An off-centre donor in a parabolic well and a perpendicular magnetic field

The confinement has ω_z = 0.25, and B = 0.2 lies along z. In effective atomic units and without spin, H = ½(p + A)² + 0.03125(z − 2)² − 1/r, with A = (−0.1y, 0.1x, 0). Enclose E, the lowest level with L_z = m = −3, in the 3D continuum.

Bounds, including intermediate ones, are rounded outwards (lower ones down, upper ones up), and each ε up to which W ≥ 0 is proved is rounded down. Gaps and percentages come from the printed numbers.

In this sector H = H₀ − 1/r with H₀ = ½p² + 0.005ρ² + 0.03125z² − 0.125z − 0.175, where ρ² = x² + y². Its transverse frequency is 0.1. Its spectrum in the sector starts at E₀ = 4·0.1 + 0.5·0.25 − 0.3 = 0.225.

Dropping the harmonic terms leaves the Coulomb level n = 4, so E ≥ −1/32 − 0.3. By the diamagnetic inequality, 0.485(p + A)² − 1/r ≥ −0.5/0.97. The rest of H is at least 0.0246, so E ≥ −0.4909. The tangent 0.005ρ² ≥ 0.2568 − 3.29875/ρ² turns |m| = 3 into 1.55 and n into 2.55, so dropping the well in z, E ≥ −0.1201. Giving 0.155p² to the attraction puts its level n = 4 at −0.03125/0.31. Then H₀ − 0.155p² starts at 0.525·√0.69 − 0.3 ≥ 0.1360. Together, E ≥ 0.0351. From above, the trial function r³ e^(−λr) with nℓ = 4f has ⟨H⟩ = 0.5λ² − 0.25λ − 0.175 + 0.178125/λ², and λ = 0.84 gives E ≤ 0.2203.

To prove E ≥ ε, show that H − ε has no negative eigenvalue. For a share t of the kinetic energy, write H − ε = [t(p² + λ²)/2 − 1/r] + W. The bracket is diagonal in the Sturmians, which are Coulomb functions with the common exponent λ and ⟨1/r⟩ = 1. Its entries are tλn − 1, with n = radial nodes + ℓ + 1, so only the first few are negative. If W ≥ 0, then W ≥ WP(PWP)⁻¹PW for any projector P (Aronszajn), and with P on a few Sturmians that leaves a finite matrix. For one function φ, with w = ⟨s, Wφ⟩ on each Sturmian s, the determinant changes sign, so that one negative eigenvalue is lifted, if ⟨φ, Wφ⟩ + Σw²/(tλn − 1) < 0. Sturmians left out of a table have w = 0.

Take t = 0.226, λ = 1 and ε = 0.0483. Then H₀ − 0.113p² starts at 0.525·√0.774 − 0.3 ≥ 0.16188. That is at least ε + tλ²/2 = 0.1613, so W ≥ 0. For the single Sturmian φ with nℓ = 4f,
  Wφ = [3.096/r − 0.7233 + 0.005ρ² + 0.03125z² − 0.125z]φ.
The table has each operator's element between s and φ at λ = 1. By scaling, w is their sum with the weights −0.7233, 0.005, 0.03125 and −0.125, plus 3.096 for s = φ.
s (nℓ) | overlap | ρ² | z² | z | w | tλn − 1 | w²/(tλn − 1)
4f | 4 | 80 | 10 | 0 | 0.9153 | −0.096 | −8.727
5f | −√2 | −60√2 | −15√2/2 | 0 | 0.2672 | 0.13 | 0.5492
5g | 0 | 0 | 0 | 5√2 | −0.8839 | 0.13 | 6.010
6f | 0 | 40 | 5 | 0 | 0.3563 | 0.356 | 0.3566
6g | 0 | 0 | 0 | −√5 | 0.2795 | 0.356 | 0.2194
6h | 0 | −8√5 | 8√5 | 0 | 0.4696 | 0.356 | 0.6194
7f | 0 | −4√30/3 | −√30/6 | 0 | −0.06504 | 0.582 | 0.0073
7h | 0 | 4√15/3 | −4√15/3 | 0 | −0.1356 | 0.582 | 0.03159
The last column and ⟨φ, Wφ⟩ = 0.9153 add up to −0.018 < 0. That lifts the bracket's only negative entry, so E ≥ 0.0483.

Now P takes all Sturmians with n ≤ N. The upper bound is Rayleigh–Ritz's in the same shells, with its own λ, and both are checked in interval arithmetic.
N | functions | λ | t | lower | upper | gap/binding | seconds, given λ
4 | 1 | 1 | 0.226 | 0.048 | 0.23 | 1.1 | 0.01
5 | 3 | 0.95 | 0.234 | 0.0538 | 0.085 | 0.19 | 0.01
6 | 6 | 1 | 0.2178 | 0.0554 | 0.073 | 0.10 | 0.02
8 | 15 | 1 | 0.2165 | 0.05639 | 0.0583 | 0.011 | 0.02
10 | 28 | 1.2 | 0.1694 | 0.056502 | 0.05677 | 0.0016 | 0.03
13 | 55 | 1.5 | 0.1206 | 0.056537 | 0.0565730 | 2.1e-4 | 0.04
17 | 105 | 1.5 | 0.1206 | 0.0565639 | 0.05656535 | 8.6e-6 | 0.09
23 | 210 | 2 | 0.074 | 0.05656525431 | 0.05656525492 | 3.6e-9 | 0.1
The binding energy obeys 0.16843474508 ≤ E₀ − E ≤ 0.16843474569, and relative gaps use its lower end. The earlier lower bounds fall short of the best upper one by 230% (free atom), 325% (diamagnetic inequality), 105% (tangent), 13% (shared kinetic energy) and 4.9% (one-function projection).

Keeping only the lowest angular momenta, at N = 13 and the same λ, with t searched afresh:
max ℓ | its weight in ψ at N = 23 (uncertified) | lower | upper
3 | 0.7047 | 0.033 | 0.20
4 | 0.2736 | 0.0549 | 0.071
5 | 0.0015 | 0.0556 | 0.068
6 | 0.0175 | 0.05636 | 0.0592
7 | 0.0018 | 0.056510 | 0.05735

At N = 13 and λ = 1.5, a small t leaves more Sturmians with tλn < 1, and a large t makes W ≥ 0 fail sooner:
t | 1/(tλ) | W ≥ 0 is proved up to ε = | lower
0.01 | 66.7 | 0.2111 | none found
0.03 | 22.2 | 0.1833 | none found
0.07 | 9.52 | 0.1275 | 0.05625
0.1206 | 5.53 | 0.0566 | 0.056537
0.24 | 2.78 | −0.1124 | −0.113

The best Ritz function's moments (uncertified), with the first trial's in brackets, are ⟨1/r⟩ ≈ 0.177 (0.210), ⟨ρ²⟩ ≈ 33.2 (28.3), ⟨z²⟩ ≈ 5.33 (3.54) and ⟨z⟩ ≈ 1.84 (0).

Other levels, bounded the same way:
sector | level | lower | upper | level − E ≥ | ≤
m = 0 | 1 | −0.35971 | −0.35970 | −0.41628 | −0.41626
m = −1 | 1 | −0.04148 | −0.04147 | −0.09805 | −0.09803
m = −2 | 1 | 0.02435 | 0.02436 | −0.03222 | −0.03220

Varying B:
B | E₀ | binding at least | at most
0.07 | 0.16 | 0.11017 | 0.11018
0.14 | 0.195 | 0.14579 | 0.14581
0.2 | 0.225 | 0.16843 | 0.16844
0.28 | 0.265 | 0.19277 | 0.19278